Choosing moments to bound the energy of a C₁₀H₁₀ non-Kekulé diradical with one pentagon in the Pariser–Parr–Pople model

The molecule is C₁₀H₁₀, with the SMILES [CH2]C(=C)C=C1C=CC([CH2])=C1. Its 10 carbons, numbered in that order, have one π orbital each, and the 10 bonds are 1–2–3, 4–5–6–7–8–9, 2–4, 5–10 and 8–10. The Hamiltonian is H = −t Σ hᵢⱼ + U Σ nᵢ↑nᵢ↓ + Σ Vᵢⱼ(nᵢ − 1)(nⱼ − 1), where hᵢⱼ = Σσ (c†ᵢσ cⱼσ + h.c.) hops along a bond. Here t = 2.4 eV and U = 11.13 eV. The geometry is idealized as flat, with bonds of 1.4 Å, regular rings, radial bonds from the rings and 120° angles in the chains; 1–2–4–5 and 2–4–5–10 are trans. The last sum has each pair of atoms once. At r Å apart, Vᵢⱼ is the Mataga–Nishimoto form U/(1 + Ur/14.4) rounded to 0.01 eV, which at the shortest distances gives 5.35 eV at 1.40 Å, 4.05 eV at 2.265 Å and 3.87 eV at 2.425 Å.

E₀ is the lowest energy of this finite lattice model with 10 π electrons. Which of 10 families of constraints raise a lower bound on it most cheaply?

Bounds are rounded outwards (lower ones down, upper ones up). Unless stated otherwise, gaps and percentages come from the printed numbers.

The Hückel levels are −5.399, −4.234, −2.668, −1.665, 0 (twice), 0.951, 3.645, 4.423 and 4.948 eV, so 10 free electrons leave an open shell, with two in the two orbitals at 0 eV, at a total of −27.93 eV. With the interaction, the best determinant found, with Sᶻ = 1, gives E₀ ≤ −15.003 eV, and a Lanczos vector of spin 1 over 63,504 determinants gives E₀ ≤ −16.873 eV. Their difference, 1.870 eV, serves as the correlation energy.

A ground state makes the matrix ⟨A†B⟩ positive semidefinite for A, B in any list of operators, and has ⟨A†(Σnᵢ − 10)⟩ = 0, so the least ⟨H⟩ under these conditions is a lower bound. The first list has 1, cᵢσ, nᵢ, nᵢ↑nᵢ↓, cᵢ↑cᵢ↓, the spins Sᵢ and their adjoints. Averaging over spin rotations leaves 335 unknown moments, and the bound is −27.814 eV. No state has the optimal moments found. They make atom 2 empty, single and double with probabilities p₀ = 0.000, p₁ = 1.000 and p₂ = 0.000, for which Cauchy–Schwarz limits √(⟨h₁₂⟩² + ⟨h₂₃⟩² + ⟨h₂₄⟩²) to √(8p₁)(√p₀ + √p₂) = 0.00, yet they have √(1.246² + 1.246² + 0.913²) = 1.98.

At atom 2 the equations of motion are
  [c₂↑, H] = −2.4c₁↑ − 2.4c₃↑ − 2.4c₄↑ + 11.13n₂↓c₂↑ + φc₂↑,
  [n₂↓c₂↑, H] = 11.13n₂↓c₂↑ + φn₂↓c₂↑ − 2.4(n₂↓c₁↑ − S⁻₂c₁↓ + c†₁↓c₂↑c₂↓) − 2.4(n₂↓c₃↑ − S⁻₂c₃↓ + c†₃↓c₂↑c₂↓) − 2.4(n₂↓c₄↑ − S⁻₂c₄↓ + c†₄↓c₂↑c₂↓),
where φ = 5.35(n₁ − 1) + 5.35(n₃ − 1) + 5.35(n₄ − 1) + 3.87(n₅ − 1) + … is the potential of the other atoms.
They suggest some of these 10 candidates, each taken together with adjoints, spin-rotated images and i ↔ j:
- Hubbard operators: nᵢ↓cᵢ↑ on the 10 atoms
- bond hops: c†ᵢσ cⱼσ′ on the 10 bonds
- spin-dressed electrons: Sᶻᵢcⱼ↑ + S⁻ᵢcⱼ↓ on the 10 bonds
- charge-dressed electrons: nᵢcⱼ↑ on the 10 bonds
- pair-dressed holes: c†ⱼ↓cᵢ↑cᵢ↓ on the 10 bonds
- exchange operators: Sᵢ·Sⱼ on the 10 bonds
- spin-dressed Hubbard operators: Sᶻᵢ(nⱼ↓ − ½)cⱼ↑ + S⁻ᵢ(nⱼ↑ − ½)cⱼ↓ on the 10 bonds
- distant spin dressings: Sᶻᵢcₖ↑ + S⁻ᵢcₖ↓ on the 13 pairs i, k two bonds apart
- distant charge dressings: nᵢcₖ↑ on the 13 pairs i, k two bonds apart
- two-site density matrices: ρ ⪰ 0 on the 10 bonds

Each round tries every candidate left. The table gives the share of the remaining gap that it closes, and in brackets the moments that it adds. Of those that close at least 2% and a third of the round's largest share, the best per added moment is kept. A row ends when its family is kept, and too large means over 3500 moments. We stop after six rounds. Figures for sets whose bounds aren't printed use unrounded values.

candidate | round 1 | round 2 | round 3 | round 4 | round 5 | round 6
Hubbard operators | 71% (135) | 58% (105)
bond hops | 76% (427) | 66% (407) | 36% (407)
spin-dressed electrons | 0% (357) | 41% (327) | 38% (487) | 47% (448)
charge-dressed electrons | 49% (357) | 27% (327) | 33% (487) | 15% (448) | 21% (717) | 26% (1026)
pair-dressed holes | 40% (334) | 17% (314) | 6% (474) | 6% (448) | 11% (717) | 12% (1036)
exchange operators | 0% (205) | 0% (205) | 0% (205) | <0.1% (295) | 1% (269) | 0.4% (228)
spin-dressed Hubbard operators | 0% (409) | 11% (379) | 17% (487) | 10% (487) | 11% (691) | 11% (1086)
distant spin dressings | 0% (534) | 13% (534) | 27% (685) | 31% (633) | 31% (993)
distant charge dressings | 3% (528) | 3% (528) | 21% (679) | 8% (627) | 9% (1045) | too large
two-site density matrices | 31% (30)

round | added | moments | largest block | seconds for the kept set | E₀ ≥ | gap/correlation energy
1 | two-site density matrices | 365 | 20 | 0.4 | −24.384 | 402%
2 | Hubbard operators | 470 | 20 | 0.4 | −20.007 | 168%
3 | bond hops | 877 | 40 | 1.3 | −18.879 | 107%
4 | spin-dressed electrons | 1325 | 40 | 2.6 | −17.939 | 57%
5 | distant spin dressings | 2318 | 66 | 9.1 | −17.609 | 39%
6 | charge-dressed electrons | 3344 | 86 | 26 | −17.419 | 29%

The spin-dressed electrons work together with the two-site density matrices: they raise the bound by under 0.001 eV in round 1, but by 3.069 eV in round 2. Once the Hubbard operators are in, the gain from bond hops falls from 4.946 eV to 1.128 eV. Leaving one family out of the final set multiplies its gap by 1.12 (two-site density matrices), 1.97 (Hubbard operators), 1.62 (bond hops), 1.97 (spin-dressed electrons), 1.54 (distant spin dressings) and 1.35 (charge-dressed electrons).

Here are some uncertified moments of the optima found, beside the trial state's. Some spin correlations are left out.

moment | round 1 | round 2 | round 6 | trial state
⟨n₁⟩ | 0.999 | 1.002 | 0.997 | 0.998
⟨n₂⟩ | 1.006 | 1.000 | 0.999 | 1.000
⟨n₃⟩ | 0.998 | 1.001 | 0.995 | 0.997
⟨n₄⟩ | 0.983 | 0.974 | 0.983 | 0.984
⟨n₅⟩ | 1.009 | 1.004 | 1.003 | 0.998
⟨n₁↑n₁↓⟩ | 0.047 | 0.064 | 0.079 | 0.081
⟨n₂↑n₂↓⟩ | 0.065 | 0.169 | 0.167 | 0.171
⟨n₃↑n₃↓⟩ | 0.048 | 0.065 | 0.079 | 0.082
⟨n₄↑n₄↓⟩ | 0.042 | 0.108 | 0.125 | 0.123
⟨n₅↑n₅↓⟩ | 0.062 | 0.168 | 0.171 | 0.169
⟨h₁₂⟩ | 1.164 | 1.141 | 1.082 | 1.103
⟨h₂₃⟩ | 1.171 | 1.151 | 1.086 | 1.110
⟨h₂₄⟩ | 1.080 | 0.938 | 0.909 | 0.838
⟨h₄₅⟩ | 1.195 | 1.161 | 1.141 | 1.130
⟨h₅₆⟩ | 1.063 | 0.907 | 0.774 | 0.682
⟨S₁·S₂⟩ | – | – | −0.262 | −0.272
⟨S₂·S₃⟩ | – | – | −0.263 | −0.274
⟨S₂·S₄⟩ | – | – | −0.173 | −0.152
⟨S₄·S₅⟩ | – | – | −0.262 | −0.264

The mean occupations per one-electron orbital, each rounded on its own, are:

level | round 1 | round 2 | round 6 | trial state
−5.399 | 1.998 | 1.973 | 1.941 | 1.937
−4.234 | 1.990 | 1.955 | 1.912 | 1.903
−2.668 | 1.992 | 1.883 | 1.838 | 1.796
−1.665 | 1.897 | 1.731 | 1.788 | 1.818
0.000 | 1.038 | 0.988 | 1.001 | 0.999
0.951 | 0.013 | 0.364 | 0.268 | 0.273
3.645 | 0.013 | 0.056 | 0.102 | 0.116
4.423 | 0.016 | 0.034 | 0.079 | 0.087
4.948 | 0.006 | 0.027 | 0.069 | 0.072

With the multipliers checked in interval arithmetic, the families kept give −17.419 ≤ E₀ ≤ −16.873 eV. For the plain Hubbard model on the same graph, in units of t, here is the bracket with the first list and Hubbard operators, and the share of it that one more family closes.

model | Hubbard, U = 1t | Hubbard, U = 2t | Hubbard, U = 4t
E₀ ≤ | −9.532 | −7.795 | −5.358
E₀ ≥ | −9.850 | −8.463 | −6.479
bond hops | 1% | 4% | 6%
spin-dressed electrons | 60% | 59% | 58%
charge-dressed electrons | 12% | 15% | 18%
pair-dressed holes | 9% | 8% | 7%
exchange operators | 0% | 0% | 0%
spin-dressed Hubbard operators | 10% | 15% | 26%
distant spin dressings | 54% | 44% | 33%
distant charge dressings | 16% | 10% | 5%
two-site density matrices | 0% | 0% | 0%